Local-energy lower bounds in the M = 0⁻ sector of charges −2, −1, +4 with masses 6, 1, 12 in a plane

Particles 1, 2 and 3 have charges −2, −1, +4 and masses 6, 1, 12, and move in a continuous plane, with 1/r potentials. With ħ = 1,
H = p₁²/12 + p₂²/2 + p₃²/24 − 8/r₁ − 4/r₂ + 2/r₁₂,
where r₁ and r₂ are measured from particle 3 and p₃ = −p₁ − p₂.
The M = 0⁻ sector has angular momentum 0 and odd parity under reflection. It has no s orbitals, so its continuum starts at E∞ = −512/9, the 2p energy of the pair (1, 3), whose reduced mass is 4. Bound the bottom E₁ of its spectrum from below without knowing any higher level, with gaps relative to the binding energy B = E∞ − E₁.

Bounds and the final range are rounded outwards (lower ends down, upper ends up). Gaps come from the printed numbers.

Barta's inequality. Every function of the sector is A times a function of r₁, r₂, r₁₂, with A = x₁y₂ − y₁x₂. Take φ = N exp(−S) with N = A, which needn't be normalizable. Writing ψ = φf gives ⟨H⟩ = ∫ |φ|² Σᵢ|∇ᵢf|²/(2mᵢ) + ⟨Hφ/φ⟩, so E₁ is at least the infimum of the local energy Hφ/φ = V + Σᵢ(ΔᵢS − |∇ᵢS|² + 2∇ᵢS·∇ᵢN/N)/(2mᵢ), as the kinetic energy annihilates N. The poles of the potential V cancel if S's slope in each distance is exactly that pair's reduced mass times its attraction, divided by ½ (in a plane) plus the order of N's zero where that pair meets, here 4 × 8/1.5, (12/13) × 4/1.5 and −(6/7) × 2/1.5. That gives S₀ = (64/3)r₁ + (32/13)r₂ − (8/7)r₁₂ and, with θᵢ the angle at particle i,
Hφ/φ = −49904/819 + (256/63) cos θ₁ + (256/91) cos θ₂ − (512/117) cos θ₃.
This is least on a straight line, since a stationary triangle would need all three cosines' coefficients to share a strict sign. With particle 1, 2 or 3 in the middle it is −54512/819, −17488/273 or −40688/819, so E₁ ≥ −54512/819. Dropping the repulsion and p₃² gives −800/9, which is worse. From above, 111 Hylleraas terms give E₁ ≤ −57.7343, which sets the scale B ≈ 0.8454.

Cubic corrections. Take S = S₀ + P/(ℓ² + r₁² + r₂²) with ℓ = 0.1, where the cubic P leaves those slopes unchanged wherever two particles meet. Hφ/φ is concave in P, so the best P solves a convex problem. Its terms were dropped one at a time, always the one least missed on a sample of triangles. The table admits them in the reverse order, and gives the best bound so far:
term added | E₁ ≥ | gap/B
r₂(r₁² − r₁₂²) | −54512/819 | 10
r₂² | −65.7 | 9.4
r₁³ | −60.18 | 2.9
r₁² | −59.61 | 2.2
r₂³ | −58.716 | 1.2
[r₁r₂(r₁ + r₂ − r₁₂) + r₁₂(r₁² + r₂²)/2] | −58.544 | 0.96
r₁₂³ | −58.085 | 0.41
r₁(r₂² − r₁₂²) | −58.041 | 0.36
r₁₂² | −57.967 | 0.28
r₁₂(r₁² − r₂²) | −57.967 | 0.28
With all the terms, ℓ = 0.3 gives −58.031, ℓ = 0.7 gives −58.706 and ℓ = 2 gives −60.56.

Certificates. Clearing denominators turns Hφ/φ − E into a polynomial of degree 11, and its Bernstein coefficients are checked to be nonnegative on boxes of size and shape that cover all triangles, however large. With P's coefficients rounded, which can cost a little,
P = 0.07r₂² − 2.4r₁³ − r₂(r₁² − r₁₂²) proves E₁ ≥ −60.32;
P = 1.196r₁² + 0.8899r₂² − 2.182r₁³ − 0.9144r₂³ − 0.2871r₁₂³ − 1.135r₂(r₁² − r₁₂²) + 0.4319[r₁r₂(r₁ + r₂ − r₁₂) + r₁₂(r₁² + r₂²)/2] proves E₁ ≥ −58.124. On a few triangles, the local energy of S₀ compares as follows with that for the last P, whose three parts use the unrounded slopes:
r₁, r₂, r₁₂ | Hφ/φ for S₀ | S's three slopes | V | terms linear in S | quadratic term | Hφ/φ
0.03, 0.06, 0.06 | −58.55 | 24.5, 7.13, −0.780 | −300.00 | 484.73 | −101.22 | 83.51
0.03, 0.06, 0.09 | −49.68 | 24.5, 7.42, −0.765 | −311.11 | 504.58 | −81.09 | 112.38
0.03, 0.15, 0.12 | −66.56 | 22.1, 3.87, −0.198 | −276.67 | 304.05 | −76.40 | −49.02
0.03, 0.15, 0.18 | −49.68 | 21.9, 4.02, −0.0502 | −282.22 | 303.36 | −61.06 | −39.92
0.06, 0.03, 0.03 | −64.06 | 26.9, 4.64, −1.04 | −200.000 | 378.037 | −113.093 | 64.944
0.06, 0.09, 0.12 | −54.58 | 23.7, 5.40, −0.576 | −161.11 | 226.66 | −79.30 | −13.75
0.09, 0.12, 0.15 | −56.24 | 22.4, 3.93, −0.476 | −108.89 | 130.65 | −68.40 | −46.64
0.15, 0.06, 0.12 | −60.90 | 21.8, 3.17, −0.985 | −103.333 | 121.576 | −66.985 | −48.742

What holds the cubic bound down at ℓ = 0.1. The dual optimum (uncertified) is a distribution over the triangles where Hφ/φ is least. Each row merges nearby triangles and shows the heaviest:
weight | r₁, r₂, r₁₂
76% | infinitely large, as ≈ 0 : 1.00 : 1.00 (flat)
22% | 0.088, 0.295, 0.327
2% | infinitely large, as 0.91 : 1.00 : 0.09 (flat)
< 1% | all others

Higher degrees. Take S = S₀ + P/(ℓ² + r₁² + r₂²)ⁿ, with P of degree 2n + 1 and ℓ from a coarse scan:
n | coefficients | ℓ | E₁ ≥ | gap/B | seconds
1 | 10 | 0.1 | −57.967 | 0.28 | 2
2 | 40 | 1 | −57.894 | 0.19 | 10
3 | 98 | 1 | −57.7616 | 0.032 | 100
So −57.7616 ≤ E₁ ≤ −57.7343. The binding energy lies between 0.8454 and 0.8728.